Quantum Max Cut on a graph with 13 vertices and 20 edges

On 13 qubits, hᵢⱼ = (1 − SWAPᵢⱼ)/2 projects on a singlet. Bound the top eigenvalue λ of Σ hᵢⱼ over the 20 edges 1–2, 1–10, 2–3, 3–4, 3–6, 3–7, 3–10, 3–11, 4–5, 5–6, 6–7, 6–8, 6–13, 7–8, 8–9, 9–10, 10–11, 10–12, 11–12, 12–13.

Bounds are rounded outwards (lower ones down, upper ones up). Percentages come from the printed bounds, and the share of λ that the matching achieves is rounded down.

Any state's score bounds λ from below. A maximum cut, {1,3,5,8,9,12,13} | {2,4,6,7,10,11}, misses 6–7, 8–9, 10–11, 12–13, and scores 16/2 as a product state. Singlets on the matching 1–10, 3–7, 4–5, 6–13, 8–9, 11–12 leave 1/4 on the other edges, and score 6 + 14/4 = 9.5.

From above, a star of d edges has Σh ≤ (d+1)/2, so the positive parts of 2⟨h⟩ − 1 form a fractional matching. Its dual, yᵢ + yⱼ ≥ 1 with y = 1/2 on every vertex, gives λ ≤ (20 + 6.5)/2 = 13.25.

Squares of Hermitian operators are nonnegative, and expand by h² = h and {hᵢⱼ, hᵢₖ} = (hᵢⱼ + hᵢₖ − hⱼₖ)/2. Images are under (1 5)(2 4)(6 10)(7 11)(8 12)(9 13).
  (3 − 2(h₁,₂ + h₁,₁₀))² = 9 − 6(h₁,₂ + h₁,₁₀) − 2h₂,₁₀, weight 42, 2 images
  (7 − 2(h₂,₃ + h₃,₄ + h₃,₆ + h₃,₇ + h₃,₁₀ + h₃,₁₁))² ≤ 49 − 14(h₂,₃ + h₃,₄ + h₃,₆ + h₃,₇ + h₃,₁₀ + h₃,₁₁) − 2(h₆,₇ + h₁₀,₁₁) (non-edges dropped), weight 18
  (2 − (h₆,₈ + h₇,₈ + h₈,₉))² = 4 − 2(h₆,₈ + h₇,₈ + h₈,₉) − 0.5(h₆,₇ + h₆,₉ + h₇,₉), weight 21, 2 images
  (5 − 4h₆,₁₃ − 3h₁₂,₁₃)² = 25 − 18h₆,₁₃ − 15h₁₂,₁₃ − 6h₆,₁₂, weight 14, 2 images
  (3 − 2(h₆,₇ + h₆,₈ + h₇,₈))² = 9 − 6(h₆,₇ + h₆,₈ + h₇,₈), weight 35, 2 images
The weighted sum is ≥ 0, with constant 2×42×9 + 18×49 + 2×21×4 + 2×14×25 + 2×35×9 = 3136. Dropping non-edges, each coefficient of −h should reach 252:
  1–2, 4–5: 42×6 = 252
  1–10, 5–6: 42×6 = 252
  2–3, 3–4: 18×14 = 252
  3–6, 3–10: 18×14 = 252
  3–7, 3–11: 18×14 = 252
  6–7, 10–11: 18×2 + 21×0.5 + 35×6 = 256.5
  6–8, 10–12: 21×2 + 35×6 = 252
  6–13, 9–10: 14×18 = 252
  7–8, 11–12: 21×2 + 35×6 = 252
  8–9, 12–13: 21×2 + 14×15 = 252
So λ ≤ 3136/252 < 12.4445.

Diagonalization certifies 11.0019 ≤ λ ≤ 11.0020. Measured from the lower end, the stars are 20% off and these squares 13%. At level k of a hierarchy, a semidefinite program finds the best sum of squares of degree-k polynomials in Paulis or swaps:
  Pauli level 1 (42 moments): λ ≤ 15.6396, 42% off
  swap level 1 (1137 moments, 0.6 s): λ ≤ 11.4934, 4.5% off
  Pauli level 2 (1137 moments, 1 s): λ ≤ 11.2392, 2.2% off

Uncertified ⟨h⟩ at swap level 1 (in brackets, the top eigenstate), for one edge of each symmetry class: 0.83 (0.79) on 1–2, 0.60 (0.64) on 1–10, 0.57 (0.60) on 2–3, 0.41 (0.53) on 3–6, 0.53 (0.30) on 3–7, 0.35 (0.37) on 6–7, 0.46 (0.24) on 6–8, 0.67 (0.60) on 6–13, 0.64 (0.80) on 7–8, 0.70 (0.64) on 8–9. The relaxation puts 4.008 on the 10 pairs within {1,2,8,9,10}, where a total spin ≥ 1/2 allows (5 − 1)(5 + 3)/8 = 4. That constraint with its symmetry images gains almost nothing.

By the printed squares alone, the matching achieves 9.5/12.4445 ≥ 76.3% of λ.